Completing the square for a Coulomb-plus-cubic potential in three dimensions

(a) A particle in three dimensions has H = −∇² + V with V = r³ − 4/r (ħ²/2m = 1). E₀ is its lowest energy. Bound E₀ from below by factorizing H, and from above by a trial state.
(b) As in (a), with V = 4r³ − 4/r.

Bounds are rounded outwards (lower ones down, upper ones up). Gaps, and the percentages by which bounds miss, come from the rounded numbers as printed.

(a) The ground state has no node, so work among radial states. Here ∇²ψ = ψ″ + 2ψ′/r, with weight r².

For real W(r), integrating ‖ψ′ + Wψ‖² by parts gives H = A†A + U, with A = d/dr + W and U = V + div W − W², where div W = W′ + 2W/r (it is enough to treat ψ that vanish near r = 0). As A†A ≥ 0, E₀ ≥ inf U, and a number lies under U if the difference can be written with no negative term.

With W = a, U = r³ − a² + (2a − 4)/r, and inf U is largest near a = 2.08. For W = 13/6,
  div W = 13/(3r) and W² = 169/36
  U = r³ − 169/36 + 1/(3r)
  r(U + 79/20) = r⁴ − 67r/90 + 1/3 = r(r − 1/2)²(r + 1) + (3/4)(r − 2/3)² + r/180 ≥ 0
so E₀ ≥ −79/20 = −3.95.

With W = br + a, U = r³ − b²r² − 2abr + 3b − a² + (2a − 4)/r, and inf U is largest near a = 2.00 and b = 0.312. For W = r/3 + 2,
  div W = 1 + 4/r and W² = r²/9 + 4r/3 + 4
  U = r³ − r²/9 − 4r/3 − 3
  U + 11/3 = r³ − r²/9 − 4r/3 + 2/3 = (r − 2/3)²(r + 1) + (2/9)(r − 1)² ≥ 0
so E₀ ≥ −11/3 > −3.667.

Upper bound. The mean energy of any trial state is at least E₀. The state ψ = e^(−ar) has ⟨rⁿ⁺¹⟩/⟨rⁿ⟩ = (n + 3)/(2a), and kinetic energy a². So ⟨H⟩ = a² + 15/(2a³) − 4a, which has a minimum near a = 2.36, and a = 5/2 gives E₀ ≤ 25/4 + 12/25 − 10 = −327/100 = −3.27.

A more flexible state does better. Take ψ = (1 + 4r/3)φ with φ = e^(−3r), so that ψ′/φ = −4r − 5/3. Averaging over the normalized φ², ⟨rⁿ⁺¹⟩/⟨rⁿ⟩ = (n + 3)/6, so ⟨1/r⟩ = 3, ⟨r⟩ = 1/2, ⟨r²⟩ = 1/3, ⟨r³⟩ = 5/18, ⟨r⁴⟩ = 5/18 and ⟨r⁵⟩ = 35/108. Then
  norm = ⟨16r²/9 + 8r/3 + 1⟩ = 16/27 + 4/3 + 1 = 79/27
  kinetic = ⟨16r² + 40r/3 + 25/9⟩ = 16/3 + 20/3 + 25/9 = 133/9
  potential = ⟨16r⁵/9 + 8r⁴/3 + r³ − 64r/9 − 32/3 − 4/r⟩ = 140/243 + 20/27 + 5/18 − 32/9 − 32/3 − 12 = −11969/486
and E₀ ≤ (133/9 − 11969/486)/(79/27) = −4787/1422 < −3.366.

So −3.667 ≤ E₀ ≤ −3.366, a gap of 5.7% of the kinetic energy (5.26). Numerically (uncertified) E₀ ≈ −3.3979. On the same scale the lower bounds −3.950 and −3.667 miss it by 10% and 5.1%, and the upper bounds −3.270 and −3.366 by 2.4% and 0.61%. In the numerical state, and for the last W, ⟨A†A⟩ makes up 9% of E₀ + 11/3 and ⟨U + 11/3⟩ the other 91%.

(b) With W = a, U = 4r³ − a² + (2a − 4)/r, and inf U is largest near a = 2.24. For W = 5/2,
  div W = 5/r and W² = 25/4
  U = 4r³ − 25/4 + 1/r
  r(U + 19/5) = 4r⁴ − 49r/20 + 1 = r(r − 1/2)²(4r + 4) + 3(r − 23/40)² + 13/1600 ≥ 0
so E₀ ≥ −19/5 = −3.8.

With W = br + a, U = 4r³ − b²r² − 2abr + 3b − a² + (2a − 4)/r, and inf U is largest near a = 2.00 and b = 0.853. For W = r + 2,
  div W = 3 + 4/r and W² = r² + 4r + 4
  U = 4r³ − r² − 4r − 1
  U + 79/27 = 4r³ − r² − 4r + 52/27 = (r − 2/3)²(4r + 13/3) ≥ 0
so E₀ ≥ −79/27 > −2.93.

With W = kr + b + a/r, U = 4r³ − k²r² − 2bkr − 2ak − b² + 3k + (−2ab + 2b − 4)/r + (a − a²)/r², and inf U is largest near a = 0.0324, b = 1.77 and k = 1.23. For W = 5r/4 + 7/4 + 1/(24r),
  div W = 15/4 + 7/(2r) + 1/(24r²) and W² = 25r²/16 + 35r/8 + 19/6 + 7/(48r) + 1/(576r²)
  U = 4r³ − 25r²/16 − 35r/8 + 7/12 − 31/(48r) + 23/(576r²)
  r²(U + 11/4) = 4r⁵ − 25r⁴/16 − 35r³/8 + 10r²/3 − 31r/48 + 23/576 = (r − 2/3)²[(r − 1/8)²(4r + 229/48) + r/192 + 1159/605184] + (6889/85104)(r − 45/166)² ≥ 0
so E₀ ≥ −11/4 = −2.75.

Upper bound. The state ψ = e^(−ar) has ⟨rⁿ⁺¹⟩/⟨rⁿ⟩ = (n + 3)/(2a), and kinetic energy a². So ⟨H⟩ = a² + 30/a³ − 4a, which has a minimum near a = 2.77, and a = 3 gives E₀ ≤ 9 + 10/9 − 12 = −17/9 < −1.88.

A more flexible state does better. Take ψ = (1 + 4r)φ with φ = e^(−4r), so that ψ′/φ = −16r. Averaging over the normalized φ², ⟨rⁿ⁺¹⟩/⟨rⁿ⟩ = (n + 3)/8, so ⟨1/r⟩ = 4, ⟨r⟩ = 3/8, ⟨r²⟩ = 3/16, ⟨r³⟩ = 15/128, ⟨r⁴⟩ = 45/512 and ⟨r⁵⟩ = 315/4096. Then
  norm = ⟨16r² + 8r + 1⟩ = 3 + 3 + 1 = 7
  kinetic = ⟨256r²⟩ = 48
  potential = ⟨64r⁵ + 32r⁴ + 4r³ − 64r − 32 − 4/r⟩ = 315/64 + 45/16 + 15/32 − 24 − 32 − 16 = −4083/64
and E₀ ≤ (48 − 4083/64)/7 = −1011/448 < −2.25.

So −2.75 ≤ E₀ ≤ −2.25, a gap of 7.3% of the kinetic energy (6.84). Numerically (uncertified) E₀ ≈ −2.352. On the same scale the lower bounds −3.80, −2.93 and −2.75 miss it by 21%, 8.5% and 5.8%, and the upper bounds −1.88 and −2.25 by 6.9% and 1.5%. In the numerical state, and for the last W, ⟨A†A⟩ makes up 8% of E₀ + 11/4 and ⟨U + 11/4⟩ the other 92%.